A quantum Hall bilayer at total filling 2/3 of the n = 3 Landau level, with bare Coulomb repulsion

Spin-polarized electrons, half in each of two infinite planes, are confined to the n = 3 Landau level, at total filling ν = 2/3, with no tunnelling. Lengths are in magnetic lengths ℓ, and energies in e²/ℓ. The pair potential is v(r) = 1/r, with transform v̂(k) = 2π/k. The level's form factor is F = 1 − (3/2)x + (3/8)x² − (1/48)x³, with x = k². Between the layers it is v_o = v(√(r² + d²)), for separations d = 0.2, 0.6 and 2. We bound ε, the least interaction energy per particle less the uniform mean field, in this projected model.

Bounds are rounded outwards: lower ones and their terms down, and upper ones (the trial states' energies) up. Gaps and percentages come from the printed numbers.

A particle has on average aₘ ≥ 0 partners of relative angular momentum m in its own layer, and bₘ ≥ 0 in the other. The guiding centres Rⱼ have three nonnegative structure factors s = ⟨|Σⱼσⱼ exp(ik·Rⱼ)|²⟩/N, averaged over angles. In s₊, σ = 1 and the mean density's peak is removed; in s₋, σ = ±1 by layer; and in sₓ, σ flips the layer. With [f] = ∫s f exp(−x/2) dx, x = k² and Laguerre's Lₘ(x),

aₘ = 2/3 − 2(−1)ᵐ + ([Lₘ]₊ + [Lₘ]₋)/2, bₘ = 2/3 + ([Lₘ]₊ − [Lₘ]₋)/2, [Lₘ]ₓ = (−1)ᵐ(2 − bₘ).

The last relation holds because swapping a pair's labels is, by the statistics, swapping its positions. Likewise aₘ = 0 for even m. With U_± = F²(v̂ ± v̂_o)/(8π), ε = ε₀ + ([U₊]₊ + [U₋]₋)/2, where ε₀ = −½∫(U₊ + U₋) exp(−x/2) dx = −0.35984, rounded down. Since s ≥ 0, any W ≤ U has [W] ≤ [U], and any Y ≥ 0 has [Y] ≥ 0. A certificate is a W whose moment the constraints bound from below. Interval arithmetic proves each inequality for all x > 0.

d = 0.2.
W₊ = 0.026L₀ + 0.016L₂ − 0.00005L₃ + 0.0143L₄ + 0.0007L₅ + 0.0251L₆ + 0.00295L₇ = 0.085 − 0.2638x + 0.5471x²/2 − 0.6694x³/6 + 0.49755x⁴/24 − 0.21325x⁵/120 + 0.04575x⁶/720 − 0.00295x⁷/5040 ≤ U₊
W₋ = 0.0115L₀ + 0.0068L₂ + 0.00005L₃ + 0.0064L₄ + 0.0008L₅ + 0.011L₆ + 0.00075L₇ = 0.0373 − 0.1146x + 0.2341x²/2 − 0.2799x³/6 + 0.20165x⁴/24 − 0.08255x⁵/120 + 0.01625x⁶/720 − 0.00075x⁷/5040 ≤ U₋
Y = 0.0003L₀ + 0.0001L₂ − 0.0001L₃ + 0.0001L₄ − 0.0001L₅ − 0.0001L₇ = 0.0002 + 0.0009x − 0.0027x²/2 + 0.0042x³/6 − 0.0039x⁴/24 + 0.0022x⁵/120 − 0.0007x⁶/720 + 0.0001x⁷/5040 ≥ 0

x | 0.5 | 0.8 | 0.9 | 2.5 | 4.7 | 5.7 | 6 | 10.6
U₊ | 0.0769 | 0.0004 | 0.0018 | 0.1464 | 0.0010 | 0.1021 | 0.1646 | 0.6854
W₊ | 0.0088 | −0.0002 | 0.0004 | 0.0434 | 0.0005 | 0.0638 | 0.1014 | 0.3946
U₋ | 0.0054 | 0.00004 | 0.0002 | 0.0230 | 0.0002 | 0.0239 | 0.0395 | 0.2156
W₋ | 0.0039 | −0.0001 | 0.0001 | 0.0199 | −0.0010 | 0.0228 | 0.0383 | 0.2066
Y | 0.0004 | 0.0004 | 0.0003 | 0.0002 | 0.0006 | 0.0004 | 0.0004 | 0.0129

So [W₊]₊ + [W₋]₋ − [Y]ₓ = 0.2222 − 0.17ν + 0.0148b₀ + 0.0093b₂ + 0.008b₄ + 0.0015a₅ + 0.0141b₆ + 0.0037a₇ + 0.0023b₇, and ε ≥ −0.35984 + 0.05443 = −0.30541.

d = 0.6.
W₊ = 0.0225L₀ + 0.0145L₂ + 0.0115L₄ + 0.0025L₅ + 0.0205L₆ + 0.0025L₇ = 0.074 − 0.228x + 0.4685x²/2 − 0.5685x³/6 + 0.419x⁴/24 − 0.178x⁵/120 + 0.038x⁶/720 − 0.0025x⁷/5040 ≤ U₊
W₋ = 0.0205L₀ + 0.0125L₂ + 0.0105L₄ + 0.0025L₅ + 0.0185L₆ + 0.0025L₇ = 0.067 − 0.208x + 0.4305x²/2 − 0.5245x³/6 + 0.388x⁴/24 − 0.166x⁵/120 + 0.036x⁶/720 − 0.0025x⁷/5040 ≤ U₋

x | 0.5 | 0.8 | 0.9 | 2.4 | 4.7 | 5.3 | 6.3 | 10.5
U₊ | 0.0681 | 0.0004 | 0.0016 | 0.1193 | 0.0007 | 0.0316 | 0.1824 | 0.5409
W₊ | 0.0078 | −0.0003 | 0.0001 | 0.0372 | 0.0007 | 0.0233 | 0.1284 | 0.4607
U₋ | 0.0142 | 0.0001 | 0.0004 | 0.0518 | 0.0004 | 0.0189 | 0.1162 | 0.4055
W₋ | 0.0069 | −0.0002 | 0.0002 | 0.0347 | −0.0015 | 0.0178 | 0.1110 | 0.3983

So [W₊]₊ + [W₋]₋ = 0.242 − 0.148ν + 0.002b₀ + 0.002b₂ + 0.001b₄ + 0.005a₅ + 0.002b₆ + 0.005a₇, and ε ≥ −0.35984 + 0.07166 = −0.28818.

d = 2.
W₊ = 0.023L₀ + 0.0145L₂ + 0.011L₄ + 0.0035L₅ + 0.0205L₆ + 0.003L₇ = 0.0755 − 0.2345x + 0.486x²/2 − 0.594x³/6 + 0.441x⁴/24 − 0.1895x⁵/120 + 0.0415x⁶/720 − 0.003x⁷/5040 ≤ U₊
W₋ = W₊ ≤ U₋

x | 0.5 | 0.8 | 1.8 | 4.9 | 5 | 6.5 | 11 | 15
U₊ | 0.05115 | 0.00028 | 0.07323 | 0.00470 | 0.00829 | 0.1858 | 0.3475 | 3.572
W₊ | 0.00772 | −0.00024 | 0.02833 | 0.00312 | 0.00658 | 0.1630 | 0.3433 | 3.004
U₋ | 0.03114 | 0.00020 | 0.06386 | 0.00459 | 0.00811 | 0.1836 | 0.3466 | 3.569

So [W₊]₊ + [W₋]₋ = 0.25 − 0.151ν + 0.007a₅ + 0.006a₇, and ε ≥ −0.35984 + 0.07466 = −0.28518.

Upper bounds come from Hartree–Fock states. In a coherent one every electron is in the layers' even superposition, and in a staggered one each layer has its own shifted copy of the pattern.

State | d = 0.2 | d = 0.6 | d = 2
coherent uniform occupation | −0.2152 | −0.1922 | −0.1663
coherent stripes | −0.2789 (period 7.1) | −0.2532 (period 7.1) | −0.2195 (period 7.1)
coherent triangular Wigner crystal | −0.2673 (of holes) | −0.2442 (of holes) | −0.2137 (of holes)
coherent triangular crystal of 2-particle bubbles | −0.2759 (of holes) | −0.2510 (of holes) | −0.2184 (of holes)
coherent triangular crystal of 3-particle bubbles | −0.2829 (of holes) | −0.2569 (of holes) | −0.2225 (of holes)
coherent triangular crystal of 4-particle bubbles | −0.2794 (of holes) | −0.2537 (of holes) | −0.2202 (of holes)
coherent triangular crystal of 5-particle bubbles | −0.2697 (of holes) | −0.2448 (of holes) | −0.2136 (of holes)
staggered stripes | −0.2708 (period 14.3) | −0.2477 (period 7.2) | −0.2485 (period 7.1)
staggered triangular Wigner crystal | −0.2347 | −0.2298 | −0.2247
staggered square Wigner crystal | −0.2460 | −0.2375 | −0.2290
staggered square crystal of 2-particle bubbles | −0.2444 | −0.2450 | −0.2450

Optimized lower bounds follow, first from the pair constraints up to a given m, and last with one group of them left out.

Constraints | d = 0.2 | d = 0.6 | d = 2 | Time
s ≥ 0 alone | −0.3599 | −0.3599 | −0.3599 | –
m ≤ 1 | −0.3599 | −0.3599 | −0.3599 | 0.1 s
m ≤ 3 | −0.3599 | −0.3599 | −0.3599 | 0.1 s
m ≤ 5 | −0.3599 | −0.3599 | −0.3599 | 0.1 s
m ≤ 7 | −0.3040 | −0.2874 | −0.2835 | 0.4 s
m ≤ 11 | −0.3038 | −0.2868 | −0.2817 | 0.4 s
m ≤ 15 | −0.3037 | −0.2867 | −0.2816 | 0.6 s
m ≤ 19 | −0.3036 | −0.2867 | −0.2816 | 0.6 s
m ≤ 19 without the statistics' zeros | −0.3038 | −0.2867 | −0.2819 | –
m ≤ 18 without aₘ ≥ 0 | −0.3043 | −0.2918 | −0.2902 | –
m ≤ 19 without bₘ ≥ 0 | −0.3155 | −0.2885 | −0.2816 | –
m ≤ 19 without sₓ ≥ 0 | −0.3037 | −0.2867 | −0.2816 | –

With gaps relative to the best trial energy:
At d = 0.2, −0.3036 ≤ ε ≤ −0.2829 (7.3%).
At d = 0.6, −0.2867 ≤ ε ≤ −0.2569 (12%).
At d = 2, −0.2816 ≤ ε ≤ −0.2485 (13%).

The first amplitudes at the relaxations' optima are uncertified, and 0 means under 0.0005.

m | 0 | 1 | 2 | 3 | 4 | 5 | 6 | 7
pseudopotential Vₘ in a layer | 0.447 | 0.325 | 0.333 | 0.288 | 0.297 | 0.264 | 0.281 | 0.226
d = 0.2, Vₘ across | 0.418 | 0.323 | 0.316 | 0.285 | 0.281 | 0.261 | 0.257 | 0.224
d = 0.2, aₘ | 0 | 2.09 | 0 | 0.18 | 0 | 0 | 0 | 0
d = 0.2, bₘ | 0 | 0.48 | 0 | 2.79 | 0 | 1.64 | 0 | 0
d = 0.6, Vₘ across | 0.371 | 0.310 | 0.292 | 0.272 | 0.260 | 0.245 | 0.232 | 0.213
d = 0.6, aₘ | 0 | 1.94 | 0 | 0.02 | 0 | 0 | 0 | 0
d = 0.6, bₘ | 0 | 0.81 | 0 | 2.54 | 0 | 1.95 | 0 | 0
d = 2, Vₘ across | 0.266 | 0.246 | 0.231 | 0.219 | 0.208 | 0.198 | 0.188 | 0.179
d = 2, aₘ | 0 | 1.99 | 0 | 0 | 0 | 0 | 0 | 0
d = 2, bₘ | 0 | 1.22 | 0 | 1.26 | 0.52 | 2.11 | 0.82 | 0